Closing an energy window from both sides: 8 electrons in 7 orbitals of the singlet [C]=CN=N with its C1–C2 bond stretched to 1.75 Å

The singlet C₂H₂N₂ (SMILES [C]=CN=N, with its heavy atoms numbered from the left), with its C1–C2 bond stretched from 1.30 to 1.75 Å. We keep 8 electrons in 7 localized RHF/6-31G orbitals, and freeze the other 20. Filled in the mean field: 1 = s(C1), 2 = sp(N3), 3 = σ(C1–C2), 4 = π(C1–C2). Empty: 5 = p(C1), 6 = π*(C1–C2), 7 = σ*(C1–C2).

H = Σ h_pq E_pq + ½ Σ (pq|rs)(E_pq E_rs − δ_qr E_ps), where E_pq = a_p†a_q + b_p†b_q, and a and b annihilate up and down electrons. Our bounds are for this finite model, defined by these rounded integrals, with h_pq = h_qp, (pq|rs) = (qp|rs) = (rs|pq) and all others zero. Repulsion integrals under 10 were replaced by their mean field. All energies are in millihartree.
h11 = −3101, h22 = −2654, h33 = −3386, h44 = −2790, h55 = −2940, h66 = −2721, h77 = −2828, h12 = −6, h13 = −214, h14 = −2, h17 = −142, h23 = 28, h24 = 12, h25 = −4, h26 = −69, h27 = −55, h37 = −98, h46 = −123, h56 = 2, h57 = −2, h67 = 8
(11|11) = 625, (11|22) = 167, (11|33) = 391, (11|44) = 391, (11|55) = 570, (11|66) = 391, (11|77) = 454, (22|22) = 758, (22|33) = 249, (22|44) = 236, (22|55) = 182, (22|66) = 277, (22|77) = 245, (33|33) = 609, (33|44) = 434, (33|55) = 435, (33|66) = 449, (33|77) = 567, (44|44) = 399, (44|55) = 397, (44|66) = 413, (44|77) = 433, (55|55) = 614, (55|66) = 394, (55|77) = 479, (66|66) = 451, (66|77) = 459, (77|77) = 578
(13|13) = 23, (14|14) = 50, (15|15) = 110, (16|16) = 52, (17|17) = 53, (26|26) = 25, (34|34) = 42, (35|35) = 22, (36|36) = 23, (37|37) = 154, (45|45) = 16, (46|46) = 143, (47|47) = 21, (56|56) = 15, (57|57) = 27, (67|67) = 30
(11|13) = −12, (11|17) = −47, (11|24) = 22, (11|25) = 10, (11|26) = 34, (11|27) = 19, (11|37) = 125, (11|46) = 150, (22|17) = 19, (22|25) = −16, (22|26) = −94, (22|27) = −42, (22|37) = −45, (22|46) = −57, (33|13) = 34, (33|17) = 62, (33|26) = 31, (33|27) = 21, (33|37) = −30, (33|46) = −18, (44|13) = 17, (44|17) = 27, (44|26) = 29, (44|27) = 14, (44|46) = 12, (55|13) = 23, (55|24) = 18, (55|25) = 11, (55|26) = 32, (55|27) = 19, (55|37) = 122, (55|46) = 128, (66|13) = 11, (66|17) = 27, (66|26) = 27, (66|27) = 12, (66|37) = −21, (66|46) = −18, (77|13) = 24, (77|17) = 43, (77|26) = 33, (77|27) = 22, (77|37) = 10, (77|46) = 16
(13|17) = 32, (13|37) = 17, (14|16) = 51, (14|34) = 17, (14|47) = 11, (14|67) = 11, (15|35) = 25, (15|57) = 23, (16|34) = 20, (16|67) = 14, (17|37) = −10, (17|46) = −18, (23|37) = 11, (24|37) = 19, (24|46) = 24, (26|27) = 11, (34|36) = −11, (34|67) = 31, (35|57) = 23, (36|47) = 20, (37|46) = 116, (45|56) = 14

We want a narrow window on the energy E of the lowest singlet. Is the lower bound or the trial state more at fault? The variational 2-RDM (two-electron reduced density matrix) lower bound, or bootstrap, is a semidefinite program. Its unknowns are the one- and two-body moments (expectation values), and it minimizes ⟨H⟩ under conditions that the true state meets. The moments that it finds, the minimizer, need not be those of any state. They can be taken real, and averaged over spin rotations. We start with the sum rules ⟨N⟩ = 8, ⟨E_pq N⟩ = 8⟨E_pq⟩ and ⟨S²⟩ = 0, and with ⟨O†O⟩ ≥ 0 for every O that removes two electrons (the P condition), adds two (Q) or moves one (G). At each step we try further conditions, going on to larger ones, up to a limit, if none gains much. We shortlist them by their results, and from that list keep the cheapest that gains at least two thirds as much as the best. We then try some larger trial states, and take the smallest that would gain more than that condition did. As if full CI were out of reach, we allow at most 416 coefficients.

For orbital 1, say, α1 = a1†a1, β1 = b1†b1, α1′ = 1 − α1, n1 = E11, m1 = 2 − n1, S1 is its spin, and z1, s1 and d1 project on zero, single and double occupation. A configuration lists the number of electrons in each orbital. The upper bound comes from a cheap configuration-interaction (CI) trial state, here CI in the configurations 2222000, 2220020, 2211011, 0222200, 2202002, 0222020, 1212200, 0222002 and 1221011, at −14326.987. Its main configurations, with their weights rounded down, are 2222000 90.0%, 2220020 5.1%, 0222200 1.8%, 2211011 1.8%, 2202002 0.80%, 1221011 0.12%. We start from the minimizer's likeliest configuration, and add others, now and later, in order of their gains in perturbation theory. Numbers are computed in floating point unless they are called proved. Proved bounds are rounded outwards. Unproved energies and gains can be off by 1 in their last digit, as we round them so that they add up. Working uses the printed numbers, an expectation value given without working uses the unrounded moments, and a 0 may be a small number rounded.

Step 1. P, Q and G give −14350.921, which leaves a gap of 23.934. We show a few of the moments, rounded, in units of 10⁻⁴. We mostly pick ones that differ a lot from the trial state's, or that a test below depends on.
moment | meaning | trial state | minimizer
d7 | σ*(C1–C2) doubly occupied | 88 | 205
z3 | σ(C1–C2) empty | 81 | 188
m4n5 | holes in π(C1–C2) times electrons in p(C1) | 0 | 1018
n5n6 | electrons in p(C1) times electrons in π*(C1–C2) | 0 | 947
S3·S6 | spin correlation of σ(C1–C2) and π*(C1–C2) | 46 | 99
S3·S7 | spin correlation of σ(C1–C2) and σ*(C1–C2) | −91 | −125
E73E64 | electrons from σ(C1–C2) to σ*(C1–C2) and from π(C1–C2) to π*(C1–C2) | −2216 | −2808
Against the trial state, the minimizer changes the terms of H that move no electrons by +40.35. Among the others, it saves most on moving two electrons from σ(C1–C2) and π(C1–C2) to π*(C1–C2) and σ*(C1–C2) (−13.80), then a pair from σ(C1–C2) to σ*(C1–C2) (−12.02), then a pair from π(C1–C2) to π*(C1–C2) (−8.97).
With K = n5 + n6 + n7 electrons excited, ⟨K(K − 1)⟩/⟨K⟩ would be 1 for double excitations alone. It is 1.00 in the trial state and 1.85 in the minimizer, whose excitations come in larger bunches.

Erdahl's T1 condition is ⟨O†O + OO†⟩ ≥ 0 for any sum O of products of three annihilators. The three-body terms cancel. T2 is like T1, but for products of a creator followed by two annihilators. The negative eigenvalues of the whole T1 matrix, over spin orbitals, add up to −3394 in those units, with most weight on products of the orbitals 346 (12%), 367 (9%), 157 (9%) and 146 (7%). Those of T2 add up to −16142, led by 6†46 (4%), 6†15 (4%), 7†46 (3%) and 4†37 (3%).

To find the numbered tests, we scan thousands of simple inequalities at the minimizer, and pick a few that it breaks, favouring short ones with a large estimated gain.

(1) The spin of π*(C1–C2) can couple to σ(C1–C2) only while that holds one electron, and S3·S6 is −¾ in a singlet and ¼ in a triplet. So S3·S6 ≤ ¼ s3.
⟨¼ s3 − S3·S6⟩ = ¼(220) − 99 = −44, which is impossible. The trial state gives 0.2.

(2) The spin of σ*(C1–C2) can't pair fully with σ(C1–C2) and π*(C1–C2) at once. They have spin j ≤ 1, and its product with a spin ½ is at least −(j + 1)/2. So S7·(S3 + S6) ≥ −s7.
⟨s7 + S3·S7 + S6·S7⟩ = 194 + (−125) + (−110) = −41, which is impossible. The trial state gives 9.8.

T2′ extends T2 by letting each of its two squares add its own single annihilators, on any of the same orbitals, to O. Braces limit O to some orbitals. Three sets in braces give the orbitals for each of O's three factors. Doublet or quartet limits O to that spin. We can ask that a few orbitals have a positive reduced density matrix, with only the electron numbers and spins that the other orbitals can complete. Its higher moments are new unknowns, shared with any other condition on those orbitals.
A condition's cost is its number of Lagrange multipliers: one for an equation or inequality, and r(r + 1)/2 for each spin block with r rows, which makes 3724 for P, Q and G. Its least eigenvalue is that of its matrix at the current minimizer, in the moments' units, with a row for each distinct product of operators. Its gain is the rise in the bound when we add it and solve again. A density matrix has a row for each allowed state. Higher moments are chosen to make the least eigenvalue as large as possible, even where kept conditions share them.
To search for good orbitals for a type of condition, we estimate the gains of many choices, solve with up to three of the most promising, and list the best. Other candidates may just take the orbitals of a numbered test. In all we solve with 11 conditions, and list 6.
condition | cost | least eigenvalue | gain
density matrix of {3,6} | 15 | −28 | 0.257
density matrix of {3,6,7} | 105 | −7.5 | 0.519
(2) for every choice of orbitals | 105 | – | 0.214
T2′ on {4,6,7}†{7}{3,6} | 231 | −45 | 0.658
T2′ on {1,3,7} | 606 | −68 | 1.594
quartet T2 on {1,3,4,6}†{1,4,6,7}{3,4,6,7} | 820 | −112 | 4.069
We keep quartet T2 on {1,3,4,6}†{1,4,6,7}{3,4,6,7}, and the gap falls to 19.865.

We can also lower the upper bound. The trial state has 11 coefficients, one for each spin-adapted configuration, and we try some with more.
trial state | coefficients | fall in energy
the same CI with 2200022 and 0220220 added | 13 | 5.211
CI with no singly occupied orbital (DOCI) | 35 | −12.599
CISD (up to two electrons moved from 2222000) | 91 | 3.885
CISDT (up to three electrons moved from 2222000) | 255 | 4.654
We move to the same CI with 2200022 and 0220220 added, at −14332.198, and the gap falls to 14.654.

Step 2.
moment | meaning | trial state | minimizer
d7 | σ*(C1–C2) doubly occupied | 113 | 188
n5 | electrons in p(C1) | 452 | 891
m4n5 | holes in π(C1–C2) times electrons in p(C1) | 71 | 900
S6·S7 | spin correlation of π*(C1–C2) and σ*(C1–C2) | −100 | −134
E73E64 | electrons from σ(C1–C2) to σ*(C1–C2) and from π(C1–C2) to π*(C1–C2) | −2344 | −2667
⟨K(K − 1)⟩/⟨K⟩ is 1.59, against 1.13 in the trial state.

The negative eigenvalues of T1 add up to −1599, led by 137 (11%), 157 (10%), 155 (9%) and 346 (7%). Those of T2 add up to −7584, led by 7†47 (4%), 7†67 (4%), 5†37 (4%) and 7†37 (4%).

(3) The spin of σ*(C1–C2) can't pair fully with s(C1), σ(C1–C2) and π*(C1–C2) at once. They have spin j ≤ 3/2. So S7·(S1 + S3 + S6) ≥ −(5/4) s7.
⟨(5/4) s7 + S1·S7 + S3·S7 + S6·S7⟩ = (5/4)(179) + (−19) + (−116) + (−134) ≈ −45, which is impossible. The trial state gives 52. Mixing in 45/97 ≈ 46% of the trial state would repair it, so alone it can close at most that much of the gap.

(4) The spin of π(C1–C2) can couple to σ*(C1–C2) only while that holds one electron. So S4·S7 ≤ ¼ s7.
⟨¼ s7 − S4·S7⟩ = ¼(179) − 78 ≈ −33, which is impossible. The trial state gives 0.9.

We solve with 14 conditions, and list 8.
condition | cost | least eigenvalue | gain
(4) alone | 1 | – | 0.192
(3) alone | 1 | – | 0.180
(4) for every choice of orbitals | 42 | – | 0.298
quartet T2 on {1,4,5,7}†{4,6,7}{5,6,7} | 300 | −66 | 0.601
quartet T2 on {3,4,6,7} | 300 | −43 | 0.777
T2′ on {1,3,7} | 606 | −20 | 0.570
density matrix of {1,3,6,7} | 902 | −1.1 | 2.272
T2′ on {4,5,7}†{3,7}{4,5,7} | 981 | −99 | 0.675
We keep the density matrix of {1,3,6,7}, and the gap falls to 12.382.

trial state | coefficients | fall in energy
the same CI with 0211211 and 1212002 added | 16 | 1.537
the same CI with 0211211, 1212002, 0202202 and 2121020 added | 18 | 2.567
the same CI with 0211211, 1212002, 0202202, 2121020, 2221010, 2022020, 2122010 and 2220002 added | 22 | 4.060
multireference CISD (up to two electrons moved from 2222000, 2220020 or 0222200) | 202 | 6.447
We move to the same CI with 0211211, 1212002, 0202202 and 2121020 added, at −14334.765, and the gap falls to 9.815.

Step 3.
moment | meaning | trial state | minimizer
m4n5 | holes in π(C1–C2) times electrons in p(C1) | 76 | 848
n5n6 | electrons in p(C1) times electrons in π*(C1–C2) | 76 | 700
E64 | an electron from π(C1–C2) to π*(C1–C2) | 0 | −518
E65² | a pair from p(C1) to π*(C1–C2) | 83 | 392
E73E64 | electrons from σ(C1–C2) to σ*(C1–C2) and from π(C1–C2) to π*(C1–C2) | −2368 | −2742
Against the trial state, the minimizer changes the terms of H that move no electrons by +18.39. Among the others, it saves most on moving two electrons from σ(C1–C2) and π(C1–C2) to π*(C1–C2) and σ*(C1–C2) (−8.04), then an electron from π(C1–C2) to π*(C1–C2) (−4.73), then a pair from s(C1) to π*(C1–C2) (−3.38).
⟨K(K − 1)⟩/⟨K⟩ is 1.56, against 1.14 in the trial state.

The negative eigenvalues of T1 add up to −1467, led by 346 (13%), 157 (11%), 155 (8%) and 446 (6%). Those of T2 add up to −6170, led by 7†46 (5%), 5†46 (5%), 6†46 (5%) and 4†15 (4%).

(5) This tests the amplitude for moving a pair from π(C1–C2) to π*(C1–C2) with the T2 operators u = b5†a4a6, v = b6†a4a5 and w = b4†a5a6, writing (u,v) for ⟨u†v + vu†⟩.
(u,u) = ⟨α4β5′α6 + α4′β5α6′⟩ = ⟨α6 + α4′β5 − α4′α6 − β5α6⟩ = 859 + 173 − 824 − 188 = 20
(v,v) = ⟨α4α5β6′ + α4′α5′β6⟩ = ⟨α5 − α4′α5 + α4′β6 − α5β6⟩ = 423 − 251 + 750 − 188 = 734
(w,w) = ⟨β4′α5α6 + β4α5′α6′⟩ = ⟨1 − β4′ − α5 − α6 + β4′α5 + β4′α6 + α5α6⟩ = 10000 − 934 − 423 − 859 + 173 + 750 + 161 = 8868
(u,v) = ⟨−a6†b6†b5a5⟩ = −196
(u,w) = ⟨−a5†b5†b4a4⟩ = 405
(v,w) = ⟨a6†b6†b4a4⟩ = −2421
For O = 8u + 5v + w, (O,O) = 64(20) + 25(734) + 8868 + 80(−196) + 16(405) + 10(−2421) = −4912, which is impossible. The trial state gives 5608.

We solve with 20 conditions, and list 9. From a long list like this one we also drop some at random, but never the best of all.
condition | cost | least eigenvalue | gain
density matrix of {4,5,6} | 105 | −6.5 | 0.352
T2 on {4,5,6}†{4,5}{5,6} | 276 | −67 | 0.226
quartet T2 on {3,4,6,7} | 300 | −17 | 0.121
T2 on {4,5,6,7}†{4,6}{5,6} | 484 | −67 | 0.229
T2′ on {4,5,6} | 606 | −67 | 0.226
density matrix of {3,4,6,7} | 902 | −1.8 | 1.970
T2′ on {1,3,4,5,6}†{1,4}{5,6} | 1485 | −58 | 0.324
T1 on {1,3,4,5,6,7} | 2695 | −103 | 1.649
T2′ on {1,3,4,5,6}†{4,5,6}{1,4,5,6} | 4120 | −102 | 0.521
We keep the density matrix of {3,4,6,7}, and the gap falls to 7.845.

trial state | coefficients | fall in energy
the same CI with 2221010, 2022020, 1222001, 1210022, 2220002, 2202020, 2122010 and 2210021 added | 26 | 2.498
CI with a fixed number of electrons in each group of orbitals (2 in {1,5}, 2 in {2}, 2 in {3,7}, 2 in {4,6}) | 37 | −3.536
multireference CISD (up to two electrons moved from 2222000 or 2220020) | 148 | 2.302
multireference CISD (up to two electrons moved from 2222000, 2220020 or 0222200) | 202 | 3.880
We move to the same CI with 2221010, 2022020, 1222001, 1210022, 2220002, 2202020, 2122010 and 2210021 added, at −14337.263, and the gap falls to 5.347.

Step 4.
moment | meaning | trial state | minimizer
m1m4 | holes in s(C1) times holes in π(C1–C2) | 94 | 596
m1n5 | holes in s(C1) times electrons in p(C1) | 1021 | 1218
m4n5 | holes in π(C1–C2) times electrons in p(C1) | 76 | 646
n5n6 | electrons in p(C1) times electrons in π*(C1–C2) | 76 | 604
E73E64 | electrons from σ(C1–C2) to σ*(C1–C2) and from π(C1–C2) to π*(C1–C2) | −2436 | −2568
⟨K(K − 1)⟩/⟨K⟩ is 1.56, against 1.14 in the trial state.

The negative eigenvalues of T1 add up to −1365, led by 145 (7%), 135 (7%), 155 (6%) and 367 (6%). Those of T2 add up to −5861, led by 6†15 (4%), 4†15 (4%), 6†46 (3%) and 5†46 (3%).

(6) This tests the amplitude for moving a pair from s(C1) to π(C1–C2) with the T2 operators u = b4†a1a5, v = b6†a1a5 and w = b1†a4a5.
(u,u) = ⟨α1β4′α5 + α1′β4α5′⟩ = ⟨α1′ − α1′β4′ − α1′α5 + β4′α5⟩ = 332 − 148 − 305 + 146 = 25
(v,v) = ⟨α1α5β6′ + α1′α5′β6⟩ = ⟨α5 − α1′α5 + α1′β6 − α5β6⟩ = 339 − 305 + 154 − 159 = 29
(w,w) = ⟨β1′α4α5 + β1α4′α5′⟩ = ⟨α4′ − β1′α4′ + β1′α5 − α4′α5⟩ = 851 − 148 + 304 − 177 = 830
(u,v) = ⟨b6†b4α1′ − b6†b4α5⟩ = 15 − (−9) = 24
(u,w) = ⟨−a4†b4†b1a1⟩ = −162
(v,w) = ⟨−a4†b6†b1a1⟩ = 35
For O = 5u − 3v + w, (O,O) = 25(25) + 9(29) + 830 − 30(24) + 10(−162) − 6(35) = −834, which is impossible. The trial state gives 834. So alone it can close at most 834/1668 ≈ 50% of the gap.

We solve with 19 conditions, and list 9.
condition | cost | least eigenvalue | gain
(6) alone | 1 | – | 0.090
density matrix of {1,3,4,5} | 902 | −1.5 | 0.557
quartet T2 on {1,2,4,5,6}†{1,5,6,7}{4,5,6,7} | 1275 | −54 | 0.303
T2 on {1,4,5,6} | 2380 | −83 | 0.297
T1 on {1,3,4,5,6,7} | 2695 | −76 | 0.886
quartet T2 on {1,3,4,5,6,7} | 4095 | −79 | 0.748
T2′ on {1,2,4,5,6}†{1,4,5,6}{1,4,5,6} | 4560 | −92 | 0.339
all of T1 | 6958 | −79 | 1.116
quartet T2 on {1,2,3,4,5,6}†{1,3,4,5,6,7}{2,3,4,5,6,7} | 8001 | −78 | 0.792
We keep T1 on {1,3,4,5,6,7}, and the gap falls to 4.461.

trial state | coefficients | fall in energy
the same CI with 2212001 and 1212020 added | 28 | 0.562
the same CI with 2212001, 1212020, 0220022, 0212021, 2201012, 2202200, 0200222 and 0221012 added | 34 | 1.471
multireference CISD (up to two electrons moved from 2222000, 2220020 or 0222200) | 202 | 1.382
CI with at most two singly occupied orbitals | 245 | −18.498
We move to the same CI with 2212001, 1212020, 0220022, 0212021, 2201012, 2202200, 0200222 and 0221012 added, at −14338.734, and the gap falls to 2.990.

We stop here, at our limit of four steps.

These four additions cost 5319. Leaving out each addition in turn would lose 0.507, 1.097, 1.207 and 0.886. For comparison, with the last trial state, P, Q and G would leave 5.578 with all of T1 at a cost of 6958, or 1.259 with all of T2′ at a cost of 74781.

For the conditions that we kept, the Lagrange multipliers write H as a constant plus terms with nonnegative expectation values (a sum-of-squares certificate, too long to print). Rounding them and the trial state, checking in exact arithmetic and rounding the result outwards proves −14341.724 ≤ E ≤ −14338.733.
Evaluating the certificate in the trial state shows where the remaining gap is, rounded so as to add up: 0.277 in P, 0.629 in Q, 1.077 in G, 0.205 in quartet T2 on {1,3,4,6}†{1,4,6,7}{3,4,6,7}, 0.115 in the density matrix of {1,3,6,7}, 0.308 in the density matrix of {3,4,6,7} and 0.379 in T1 on {1,3,4,5,6,7}. Full CI, which is affordable here, gives −14339.367, so 0.633 of the gap is the trial state's own error.